Error bounds on the double occupancy of C2 in 1,2-dichlorobenzene

1,2-Dichlorobenzene, C₆H₄Cl₂, has the SMILES Clc1ccccc1Cl, whose order numbers its heavy atoms. It is held planar, with these (y, z) in Å and their images under y → −y: Cl1 (−1.58, 2.59), C2 (−0.70, 1.12), C3 (−1.39, −0.09), C4 (−0.70, −1.30). Hydrogens lie on the outer bisectors, with C–H = 1.09 Å. Ĥ is the Coulomb Hamiltonian of 10 π electrons (64 more are frozen) in 8 orbitals: π₁² π₂² π₃² π₄² π₅² of Hartree–Fock (RHF) in cc-pVDZ, and the 3 virtual π combinations closest to the STO-3G space. Its rounded integrals define a finite-basis problem, not the continuum one. Energies are in mEh, with totals counted from E(RHF) = −1148.555 Eh. The Fock levels are π₁ −575 (22% each on C2 and C7), π₂ −492 (43% each on Cl1 and Cl8), π₃ −471 (24% each on Cl1 and Cl8), π₄ −353 (31% each on C3 and C6), π₅ −339 (20% each on C2 and C7), π₆ 204 (25% each on C2 and C7), π₇ 213 (33% each on C3 and C6) and π₈ 434 (19% each on C4 and C5). Percentages are uncertified weights of orbitals on atoms and, below, of vectors in excitations i → a of the RHF determinant (only the largest are listed).

ψ is the lowest of 600 ¹A₁ states (in C₂v), and A is the double occupancy of C2, n↑n↓ in its atomic π orbital, averaged over its C₂v images. Operators are projected on these states. Atomic orbitals are the valence STO-3G functions, projected on the active orbitals and Löwdin-orthogonalized. Enclose ⟨A⟩ in ψ from the means E, a and standard deviations σ, Δ of Ĥ, A in trial states φ: Ritz vectors in the Hartree–Fock determinant's Krylov spaces. A sharp floor under the second level may be used. Bounds are rounded outwards. Widths are taken from the printed bounds; other table entries, intermediate steps and diagnostics use unrounded values.

As an exception, ratios quoted in the text come from the printed numbers. Bounds on sin θ are rounded up, and the worst-case cos θ down.

On the ¹A₁ states, verified factorizations give A₋ = 0 ≤ A ≤ A₊ = 1. The determinant's Δ² = 0.278² is 12% π₁ → π₇, 11% π₅ → π₇ and 11% π₄ → π₆, and its σ² = 228² is 15% π₄ π₅ → π₆ π₇, 11% π₄² → π₇² and 8.7% π₅² → π₆². The second ¹A₁ level (39% π₄ → π₆), rounded down, is β = 169. A verified Cholesky factorization of Ĥ − β plus a rank-one term proves that only ψ lies below it (this step needs the whole matrix, and is not timed below).

Write ψ = φ cos θ + χ sin θ, with χ ⊥ φ. Any admixture of levels above β adds to the spread of φ's energy, so (Temple, Eckart) tan θ ≤ σ/(β − E), which for Krylov 2 is 95.45/(169 + 57.3): at worst, sin θ = 0.3887 and cos θ = 0.9213. If B ⪰ 0 has mean b in φ, Cauchy–Schwarz gives ⟨B⟩ ≥ ⟨ψ|B|φ⟩²/b ≥ (b cos θ − Δ sin θ)²/b for a positive bracket (Weinhold). Here a = 0.228 and Δ = 0.2627. For B = A the bracket is 0.228×0.9213 − 0.2627×0.3887 = 0.108, so ⟨A⟩ ≥ 0.108²/0.228 ≈ 0.05. For B = 1 − A the bracket is 0.772×0.9213 − 0.2627×0.3887 = 0.609, so ⟨A⟩ ≤ 1 − 0.609²/0.772 ≈ 0.52.

The same steps for each trial state, with the milliseconds taken to find it, give:
φ | dimension | ms | E | σ | a | Δ | sin θ ≤ | lower | upper
RHF | 1 | <0.1 | 0.0 | 228 | 0.278 | 0.278 | 0.804 | A₋ | 0.95
Krylov 2 | 2 | 0.5 | −57.3 | 95.5 | 0.228 | 0.263 | 0.389 | 0.05 | 0.52
Krylov 4 | 4 | 0.9 | −67.2 | 22.6 | 0.212 | 0.261 | 0.0952 | 0.16 | 0.27
Krylov 6 | 6 | 1 | −67.6 | 3.16 | 0.212 | 0.261 | 0.0134 | 0.204 | 0.219
Krylov 8 | 8 | 2 | −67.6 | 0.824 | 0.2115 | 0.261 | 0.00349 | 0.2096 | 0.2134
Krylov 12 | 12 | 2 | −67.6 | 0.0933 | 0.21140 | 0.261 | 0.000395 | 0.21118 | 0.21161

The RHF value, 0.278043, is first excluded by Krylov 4, and Krylov 12 proves that correlation in this space lowers ⟨A⟩ by 0.06643 to 0.06687. The width at Krylov 12 is 0.65% of 0.0666, the distance from RHF's 0.2780 to the uncertified true 0.2114.

Diagonalization (uncertified) gives E₀ = −67.56 and ⟨A⟩ = 0.211387, and locates the slack. For some of the trial states, the table compares the bound on sin θ that an exact E₀ would allow with the true value, and then shows what the error χ is made of and how much it changes ⟨A⟩:
φ | E − E₀ | Eckart's √((E − E₀)/(β − E₀)) | true sin θ | χ | unsigned cosine of χ and (A − a)φ | linear term, sin 2θ ⟨χ, Aφ⟩ | ⟨A⟩ − a
Krylov 2 | 10 | 0.21 | 0.12 | 79% doubles | 0.25 | −0.016 | −0.017
Krylov 4 | 0.37 | 0.040 | 0.019 | 71% doubles | 0.10 | −0.0010 | −0.00099
Krylov 6 | 0.0061 | 0.0051 | 0.0024 | 43% doubles | 0.23 | −0.00029 | −0.00029
Krylov 8 | 0.00044 | 0.0014 | 0.00073 | 45% singles | 0.31 | −0.00012 | −0.00012

At Krylov 4, the bound on sin θ is 5.0 times the truth: it allows for an error only 237 above E₀, while the root-mean-square excitation is 1190.

With Krylov 12's sin θ ≤ 0.000395, the same quantity at some other places (* averaged over equivalent places) is bounded too:
place | range | RHF | a | Δ | lower | upper
Cl1* | [0, 1] | 0.9535 | 0.95490 | 0.146 | 0.95478 | 0.95502
C3* | [0, 1] | 0.2505 | 0.18319 | 0.268 | 0.18297 | 0.18340
C4* | [0, 1] | 0.2458 | 0.17884 | 0.247 | 0.17864 | 0.17904

This proves the order C4 < C3 < C2 < Cl1.